An electron in a layer with an electric field and a Robin wall: local-energy bounds

In effective atomic units, H = −½ d²/dz² + 0.005z acts in the 1D continuum region 0 < z < 10, with ∂ψ/∂z = 0.25ψ at z = 0 and ψ = 0 at z = 10. The electric force is 0.005, towards the left wall. Bound E, the lowest level, from both sides.

Bounds, including intermediate ones, are rounded outwards (lower ones down, upper ones up). Gaps and shortfalls come from the printed numbers.

Since 0.005z ≥ 0, and the lowest level without it is at least 0.02833, E ≥ 0.02833.

Put z = 10x and write ψ = f(x). On 0 < x < 1,
  Hf = [−f″ + 10x f]/200.
The boundary conditions are f′(0) = (5/2)f(0) and f(1) = 0. If f > 0 inside, E lies between the extremes of the local energy e = Hf/f (Barta). For e to stay finite, f needs f″(1) = 0.

For f = a₀ + a₁x + a₂x² + a₃x³ that means 5a₀ − 2a₁ = 0, a₀ + a₁ + a₂ + a₃ = 0 and a₂ + 3a₃ = 0, so f = 4 + 10x − 21x² + 7x³ = (1 − x)(4 + 14x − 7x²). Then e = (21 + 20x + 70x² − 35x³)/(400 + 1400x − 700x²), which is least near x = 0.22 and greatest at x = 1, so 0.0421 ≤ E ≤ 19/275.

Degree 5 allows:
  f = (1 − x)(2 + 7x − 3x² − 3x³ + 2x⁴) = 2 + 5x − 10x² + 5x⁴ − 2x⁵,
  f′ = 5 − 20x + 20x³ − 10x⁴,
  f″ = −20 + 60x² − 40x³,
  200·Hf = 20 + 20x − 10x² − 60x³ + 50x⁵ − 20x⁶,
  e = (2 + 4x + 3x² − 3x³ − 3x⁴ + 2x⁵)/(40 + 140x − 60x² − 60x³ + 40x⁴).
Expand both polynomials in x^j(1 − x)^(5 − j):
j | numerator | denominator | ratio
0 | 2 | 40 | 0.0500
1 | 14 | 340 | 0.0412
2 | 39 | 900 | 0.0433
3 | 50 | 1000 | 0.0500
4 | 26 | 500 | 0.0520
5 | 5 | 100 | 0.0500
The denominators are positive, so f has no other zero and e is a weighted mean of the ratios. Rows 1 and 4, rounded outwards, prove 0.0411 ≤ E ≤ 0.0520. Subdivision sharpens that to 0.0443 ≤ E ≤ 0.0507, with e least near x = 0.21.

Degree 9 does better:
  f = (1 − x)(94 + 329x − 106x² − 311x³ + 216x⁴ + 112x⁵ − 173x⁶ + 74x⁷ − 11x⁸) = 94 + 235x − 435x² − 205x³ + 527x⁴ − 104x⁵ − 285x⁶ + 247x⁷ − 85x⁸ + 11x⁹,
  f′ = 235 − 870x − 615x² + 2108x³ − 520x⁴ − 1710x⁵ + 1729x⁶ − 680x⁷ + 99x⁸,
  f″ = −870 − 1230x + 6324x² − 2080x³ − 8550x⁴ + 10374x⁵ − 4760x⁶ + 792x⁷,
  200·Hf = 870 + 2170x − 3974x² − 2270x³ + 6500x⁴ − 5104x⁵ + 3720x⁶ − 3642x⁷ + 2470x⁸ − 850x⁹ + 110x¹⁰,
  e = (435 + 1520x − 467x² − 1602x³ + 1648x⁴ − 904x⁵ + 956x⁶ − 865x⁷ + 370x⁸ − 55x⁹)/(9400 + 32900x − 10600x² − 31100x³ + 21600x⁴ + 11200x⁵ − 17300x⁶ + 7400x⁷ − 1100x⁸).
Expand both polynomials in x^j(1 − x)^(9 − j):
j | numerator | denominator | ratio
0 | 435 | 9400 | 0.0462766
1 | 5435 | 117500 | 0.0462553
2 | 27353 | 591000 | 0.0462826
3 | 74229 | 1605500 | 0.0462342
4 | 122159 | 2639200 | 0.0462864
5 | 128171 | 2769100 | 0.0462862
6 | 87095 | 1882500 | 0.0462656
7 | 37442 | 809200 | 0.0462704
8 | 9326 | 201600 | 0.0462599
9 | 1036 | 22400 | 0.0462500
Rows 3 and 4, rounded outwards, prove 0.0462341 ≤ E ≤ 0.0462864. Subdivision sharpens that to 0.0462500 ≤ E ≤ 0.0462766, with e least at x = 1.

The next level is Δ ≈ 0.110 higher. Polynomials fitted to flatten e about a numerical solution's energy, checked exactly, give:
degree | lower | upper | gap/Δ | seconds
5 | 0.0444 | 0.0486 | 0.038 | 0.007
7 | 0.04616 | 0.04638 | 0.0020 | 0.01
9 | 0.0462674 | 0.0462691 | 1.5e-5 | 0.01
11 | 0.046268246 | 0.046268296 | 4.5e-7 | 0.02

At E ≈ 0.04627 the eigenfunction's series begins 1 + 2.5x − 4.63x² − 2.19x³ + 5.65x⁴ − 1.30x⁵, and f/94 begins 1 + 2.5x − 4.63x² − 2.18x³ + 5.61x⁴ − 1.11x⁵. The printed f of degree 9 has ⟨z⟩ ≈ 3.394, against 3.394 for the eigenfunction (both uncertified). Its bounds are 2.4e-4 Δ apart, while its mean energy agrees with E to 1e-8 Δ. The comparison bound falls short of the best upper bound by 0.16 Δ (potential's minimum).

The lowest level of H + gz is concave in g, with slope ⟨z⟩. Local-energy bounds put it above 0.04660735 at g = 0.0001, above 0.04592846 at g = −0.0001 and below 0.04626828 at g = 0. The two chords give 3.3907 ≤ ⟨z⟩ ≤ 3.3982.